Second-order perturbation theory made rigorous: a lower bound on the ⁴P energy of Hf⁶⁷⁺

In Hf⁶⁷⁺, N = 5 electrons move around a fixed nucleus of charge Z = 72. In atomic units their nonrelativistic Hamiltonian is H = Σ h_i + Σ 1/r_ij, with h = −½∇² − Z/r and the second sum over the 10 pairs. We bound E, the lowest energy with total spin S = 3/2, orbital angular momentum L = 1 and even parity, in the continuum and not just in a basis set. H conserves those and the z components of S and L, so we fix them all. States and levels of H always mean those of this sector. Working is shown rounded, but the final bounds have been verified in interval arithmetic from the exact integrals. Bounds on E are rounded outwards, and the windows between them come from the printed numbers. Some other working uses unrounded values, so its last digits may not match, and a number printed as zero may only be small.

Shells and pairs
The levels of h are −Z²/2n², which is −2592 for the K shell (1s) and −648 for the L shell (2s and 2p). Call everything orthogonal to them external, or X. There h ≥ −Z²/18 = −288.0. The lowest occupation of the shells is K²L³, with a one-electron energy of −(11/8)Z² = −7128. Its only ⁴P term comes from the configuration 1s² 2s 2p². Call it Φ. Here are the hydrogenic pair states ψ, with the mean number of pairs that Φ has in each. The last column is the squared norm of the part of ψ/r₁₂ in which both electrons are external.
pair | number | ⟨r₁₂⟩ | ⟨1/r₁₂⟩ | both external
1s² ¹S | 1 | 0.03038 | 45.00 | 993
1s2s ¹S | 1/2 | 0.08570 | 16.69 | 189
1s2s ³S | 3/2 | 0.08697 | 13.53 | 5.12
1s2p ¹P° | 1 | 0.07095 | 18.71 | 97.9
1s2p ³P° | 3 | 0.07474 | 16.25 | 22.7
2s² ¹S | 0 | 0.1176 | 10.83 | –
2s2p ¹P° | 0 | 0.09342 | 13.78 | –
2s2p ³P° | 2 | 0.1237 | 9.562 | 8.25
2p² ¹S | 0 | 0.09489 | 15.61 | –
2p² ³P | 1 | 0.1003 | 11.81 | 18.7
2p² ¹D | 0 | 0.09811 | 13.33 | –
The pairs 2s² ¹S and 2p² ¹S have the same symmetry. The element between them is 0.02622 for r₁₂.

The upper bound
Summed over the pairs, the repulsion is 45.00 + (1/2)·16.69 + (3/2)·13.53 + 18.71 + 3·16.25 + 2·9.562 + 11.81 = 172.0, so the hydrogenic state has the energy −6956.0. With Z − q in place of Z in its orbitals, it has −(11/8)(Z² − q²) + 2.390(Z − q). That is least at q = 0.869, and gives E ≤ −6956.9. Hydrogenic orbitals with the separate charges 71.6 for 1s, 70.7 for 2s and 69.7 for 2p, made orthogonal in order of n, give E ≤ −6957.7.

Floors under the other states
Bazley's inequality says that 1/r₁₂ ≥ Π(Π r₁₂ Π)⁻¹Π for any projector Π on pair states. For each pair we may choose Π according to where the other electrons are, since that commutes with everything that acts on the pair. Take Π to project on the KK, KL or LL pair states, whichever makes the number of K electrons 2. The resulting Hamiltonian conserves the occupation of the shells. With two K electrons, each pair within the K and L shells keeps a repulsion of 1/⟨r₁₂⟩. The exception is 2s² ¹S with 2p² ¹S, whose 2 × 2 matrix has to be inverted. That gives them 9.064 and 11.23, with −2.504 between them. All other pairs keep nothing.

In K²L²X, the K and L electrons must have spin 1. Of such terms, 1s² 2s 2p ³P° keeps the least repulsion, 32.91 + (1/2)·11.67 + (3/2)·11.50 + (1/2)·14.09 + (3/2)·13.38 + 8.084 = 91.2. In the same way, each other occupation that occurs in the sector has a floor under its energy.
occupation | one-electron energy ≥ | lowest term | repulsion kept | floor
K²L²X | −6768.0 | 1s² 2s 2p ³P° | 91.2 | −6676.8
K²LX² | −6408.0 | 1s² 2s ²S | 56.0 | −6352.0
KL⁴ | −5184.0 | – | 0 | −5184.0
KL³X | −4824.0 | – | 0 | −4824.0
KL²X² | −4464.0 | – | 0 | −4464.0
L⁵ | −3240.0 | – | 0 | −3240.0
L⁴X | −2880.0 | – | 0 | −2880.0
L³X² | −2520.0 | – | 0 | −2520.0
Of the remaining occupations that symmetry doesn't rule out, K²X³ has the lowest floor, −6015.1.
Φ itself keeps a repulsion of 136.4, for an energy of −6991.6. So far, then, E ≥ −6991.7.

Treating Φ exactly
We needn't give up any repulsion in Φ. Let μ = ⟨Φ|H|Φ⟩ = −6956.0, and let R = (H − μ)Φ be the residual. Divide the states orthogonal to Φ into parts, such that H is at least the operator that equals μ + g_c on part c, and let w_c be the squared norm of R in that part. For a state aΦ + Σ χ_c, completing the square in each χ_c gives
⟨H − μ + x⟩ ≥ x|a|² + Σ [2 Re(a⟨χ_c|R⟩) + (x + g_c)|χ_c|²] ≥ [x − Σ w_c/(x + g_c)]|a|².
So E ≥ μ − x whenever every x + g_c is positive and x ≥ Σ w_c/(x + g_c). This is the Feshbach–Schur, or Löwdin, bound. Each gap g_c is a floor less μ.

Since Φ is an eigenstate of Σ h_i, R is just the part of (Σ 1/r_ij)Φ that is orthogonal to Φ. Its weight in KL²X² is (1/2)·189 + (3/2)·5.12 + 97.9 + 3·22.7 = 268. Its weight in K²L²X can be estimated from the spherical mean Y(r) of the potential that an outer electron feels from the others. The external part of Y times its orbital has a squared norm of ⟨Y²⟩ less the part within K and L, which is 3564 − 3068 = 495 for 2s and 4023 − 3566 = 457 for 2p. That adds up to 1409 over the outer electrons, and with exchange and the other moves it is 1109. Its whole squared norm is the variance σ² = 2921, and the lowest gap is g = 279.1. Temple's inequality would give x = σ²/g = 10.5. Our inequality with a single part needs x(x + 279.1) = 2921, or x = 10.1. But not all of R lies at the lowest floor. With one part for each occupation, x = 4.5:
part | weight w | gap g | w/(x + g)
K²L²X | 1109 | 279.1 | 3.9
K²LX² | 35.2 | 603.9 | 0.1
KL⁴ | 69.5 | 1772 | 0.0
KL³X | 405 | 2132 | 0.2
KL²X² | 268 | 2492 | 0.1
L⁵ | 1.51 | 3716 | 0.0
L⁴X | 39.0 | 4076 | 0.0
L³X² | 993 | 4436 | 0.2

Step 1
We can divide a part further by the hydrogenic shell n of its external electrons, counting the continuum as n = ∞. Beyond shell n, each has h ≥ −Z²/2(n + 1)². At each step we try separating the next shell wherever we can, as far as n = 4 for one external electron and n = 3 for two.

Fixing the angular momentum l of a lone external electron fixes the parity of the others and limits their L, which can rule out their lowest term. In each part of K²L²X that isn't yet divided by l, we try separating the l with the most weight among those that would raise the floor.

The Hamiltonian H′ behind the floors discards D = H − H′ ≥ 0, whose mean in Φ is Δ = 172.0 − 136.4 = 35.7. With P = |Φ⟩⟨Φ|, our bound amounts to dropping (1 − P)D(1 − P). If we drop (1 − τP)D(1 − τP) instead, R is multiplied by τ, and Φ loses (1 − τ)²Δ. Writing s = Σ w_c/(x + g_c), the condition becomes x ≥ (1 − τ)²Δ + τ²s, which at the best τ is x ≥ sΔ/(s + Δ).

Of the seven divisions that we try, we list the best two.
try | x falls by
separate n = 3 in K²L²X | 0.8
separate l = 0 in K²L²X | 0.0
use the discarded repulsion | 0.5
So we separate n = 3 in K²L²X. Then x = 3.7, with:
part | weight w | gap g | w/(x + g)
K²L²X with n = 3 for X | 328 | 279.1 | 1.2
K²L²X with n ≥ 4 for X | 782 | 405.1 | 1.9

Step 2
The floors don't need any repulsion in Φ. So where Π would put a pair's electron back in the L shell to make K²L³, we can instead project on pairs with that electron in shell n = 3. The largest eigenvalue of r₁₂ is under 13.62/Z with a K partner and 16.81/Z with an L partner, so that shell's floor in K²L²X rises by 72(2/13.62 + 2/16.81) = 19.1. But Φ then keeps only its KK repulsion, so Δ grows to 139.1.

Of the eight divisions that we try, we list the best one.
try | x falls by
separate n = 4 in K²L²X | 0.2
let the n = 3 electron of K²L²X feel the repulsion | 0.1
use the discarded repulsion | 0.3
So we use the discarded repulsion. Then x = 3.4, with s = 3.7.

Step 3
Of the eight divisions that we try, we list the best three.
try | x falls by
separate n = 4 in K²L²X | 0.2
separate n = 3 in K²LX² | 0.0
separate n = 3 in L³X² | 0.0
let the n = 3 electron of K²L²X feel the repulsion | −0.2
We keep a try only if it lowers x by at least 0.2, before rounding. Here none does, so we stop.

The proof
Take x = 3.4. The lowest gap of any state is 279.1, so every x + g_c is positive, and Σ w_c/(x + g_c) = 327.61/282.55 + 781.72/408.55 + 35.210/607.35 + 69.537/1775.4 + 404.98/2135.4 + 267.99/2495.4 + 1.5106/3719.4 + 38.995/4079.4 + 993.17/4439.4 = 3.70. With Δ = 35.68, that makes sΔ/(s + Δ) = 3.35 ≤ x. So E ≥ μ − 3.4, with μ ≥ −6956.0.

Result
−6959.4 ≤ E ≤ −6957.7. The window of 1.7 is 0.99% of the hydrogenic state's repulsion, where Bazley's inequality alone left 34.0. For comparison, we try the hydrogenic states of six other terms, each at its best q. Only 1s² 2s² 2p with 1s² 2p³ ²P° comes out below our window. It has a repulsion of 2.328Z, so with q = 0.846 its energy is at most −6961.4. That proves that the lowest ⁴P state lies at least 2.0 above the lowest ²P° state.